The shared deuteron in tropolone

In tropolone (SMILES O=c1cccccc1O), let x be the part of the nuclei's displacement that changes sign when the deuteron moves from one O to the other, and y the accompanying part that does not, in mass-weighted units of 0.592 and 0.459 √u Å. In cm⁻¹, on the whole plane,

H = −48.2 ∂²/∂x² − 80 ∂²/∂y² + V(x) + 2790(y − x²)², V = −3152x² + 1721x⁴.

The surface was fitted to MP2/def2-TZVP energies near the valley, for |x| ≤ 1 (rms error 90 cm⁻¹); the rounded numbers define H. With other modes frozen and an approximate barrier, its splittings can be far from the molecule's. Bound the lowest levels that are even and odd in x, E₀ and E₁, and δ = E₁ − E₀. All claims are about this model, not about experiment.

Bounds, including intermediate ones, derived ones and any figure marked "at least", are rounded outwards (lower ones down, upper ones up). Percentages and values of δ come from the printed numbers.

The valley y = x² has minima of −1443.2 at x = ±0.957. At each x, the motion in y is an oscillator with ground energy √(80·2790) ≥ 472.440. Replacing it by that number lowers H (Brattsev and Epstein's form of the Born–Oppenheimer bound). The remaining −48.2 d²/dx² + V has certified levels above −925.339 and −919.060, so E₀ and E₁ are at least −452.899 and −446.620.

The same oscillator state, f(x)exp(−a(y − x²)²/2) with a = √(2790/80), gives Born and Huang's upper bounds. Its dependence on x adds 2·48.2·ax² ≤ 569.3x² to V, and the levels are at most −50.232 and −23.068. Holding the Gaussian at y = 0.75 instead turns V into 1569.375 − 7337x² + 4511x⁴, and gives −133.572 and −132.584.

For a convergent lower bound, set aside 0.2 of the spring as a fixed oscillator:

2790(y − x²)² = 558(y − 0.75)² + 2232S² − (558/0.8)(x² − 0.75)², S = y − 0.75 − (x² − 0.75)/0.8.

V plus the negative term is about −27013.58 + 8333.95x² + 1023.5(x² − 5.1)². So H is two oscillators, with quanta 1267.6 and 422.56, plus squares. Bazley and Fox's S² ≥ SPS, with P the projector on products of N states in x, of one parity, and L in y, and the like for the other square, leaves a finite matrix. The upper ends are Ritz values in (N + 1) × (L + 1) states. Past 8 × 6, each row is the tightest on E₀ of three sizes tried.

N × L | E₀ | E₁ | δ | time
3 × 2 | [−18451, 31] | [−17132, −37] | [−17163, 18414] | 20 ms
4 × 3 | [−15802, −151] | [−14460, −186] | [−14309, 15616] | 20 ms
6 × 4 | [−10355, −254] | [−8960, −249] | [−8706, 10106] | 30 ms
8 × 6 | [−4699, −260] | [−3259, −253] | [−2999, 4446] | 40 ms
11 × 8 | [−261.16, −260.95] | [−254.27, −254.05] | [6.68, 7.11] | 60 ms
11 × 14 | [−261.0051, −260.9992] | [−254.1012, −254.0989] | [6.8980, 6.9062] | 200 ms

This passes the adiabatic lower bound at 11 × 8. Relative to the zero-point energy 1180, that bound is off by 16%, Born and Huang's by 18% and the fixed Gaussian's by 11%. For this model of tropolone with a deuteron, the best bounds above give 6.8980 ≤ δ ≤ 6.9062. Differences of one-sided bounds are not bounds: the valley alone gives δ ≈ 6.279 (too low), Born and Huang's state gives δ ≈ 27.164 (too high) and the fixed Gaussian gives δ ≈ 0.988 (too low). E₀ lies below the saddle's energy plus the zero-point energy in y, by at least 730.

Gaps and ratios use the printed bounds unless stated. Intermediate decimals and uncertified values are each rounded from full precision.